Bound states of a network with three attractive vertices and four leads

The wires are AB, AD, BC, BE, CK, DF, DG, FL, GH, HI, HJ, IK, JL, JM of length 1. Half-infinite leads start at B, D, H and M. A continuous ψ has the energy ∫ψ′² + Σαψ(vertex)², with α = −1/2 at E, I and M; α = 0 at D and J; α = 1 at A, B, F, G and K; α = 2 at H and L; α = 3 at C. Count the levels λ = −κ² below the continuum, and bound them.

Bounds on λ and κ are rounded outwards (lower ones down, upper ones up).

For given vertex values, named after the vertices, the least energy is approached with ψ linear on the wires and nearly constant on the leads:

3A² + 4B² + 5C² + 3D² + E²/2 + 3F² + 3G² + 5H² + 3I²/2 + 3J² + 3K² + 4L² + M²/2 − 2AB − 2AD − 2BC − 2BE − 2CK − 2DF − 2DG − 2FL − 2GH − 2HI − 2HJ − 2IK − 2JL − 2JM
= (1/2)(E − 2B)² + (1/2)(M − 2J)² + 3(A − B/3 − D/3)² + (5/3)(B − 3C/5 − D/5)² + (22/5)(C − D/22 − 5K/22)² + 3(F − D/3 − L/3)² + 3(G − D/3 − H/3)² + (3/2)(I − 2H/3 − 2K/3)² + (J − H − L)² + (139/66)(K − 3D/139 − 44H/139)² + (802/417)(D − 145H/802 − 139L/802)² + (6559/2406)(H − 2551L/6559)² + (14407/6559)L².

No square is negative, so nothing lies below zero.

Cutting every wire at its midpoint lowers all levels, and forcing ψ = 0 at a vertex's neighbours raises the lowest. Either way, each attractive vertex is left at the centre of a star, whose κ solves one equation.

vertex | cut star | pinned star
E | κ[tanh(κ/2)] = 1/2, κ ≤ 1.044 | unbound: Σ1/ℓ = 1 ≥ 1/2
I | κ[2 tanh(κ/2)] = 1/2, κ ≤ 0.723 | unbound: Σ1/ℓ = 2 ≥ 1/2
M | κ[1 + tanh(κ/2)] = 1/2, κ ≤ 0.416 | unbound: Σ1/ℓ = 1 ≥ 1/2

So the stars only exclude levels below −1.09.

With R the inverse of the zero-energy form's matrix, changing one α by −1/Rᵥᵥ makes that form singular, and a level passes through zero.

vertex | α | Rᵥᵥ | the count becomes
A | 1 | 0.50545 | 1 for α < about −0.978
B | 1 | 0.7233 | 1 for α < about −0.383
C | 3 | 0.2563 | 1 for α < about −0.902
D | 0 | 0.5590 | 1 for α < about −1.79
E | −1/2 | 4.893 | 1 for α < about −0.704
F | 1 | 0.4707 | 1 for α < about −1.12
G | 1 | 0.4682 | 1 for α < about −1.14
H | 2 | 0.4357 | 1 for α < about −0.295
I | −1/2 | 1.216 | 1 for α < about −1.32
J | 0 | 2.245 | 1 for α < about −0.445
K | 1 | 0.5202 | 1 for α < about −0.922
L | 2 | 0.45526 | 1 for α < about −0.197
M | −1/2 | 10.98 | 1 for α < about −0.591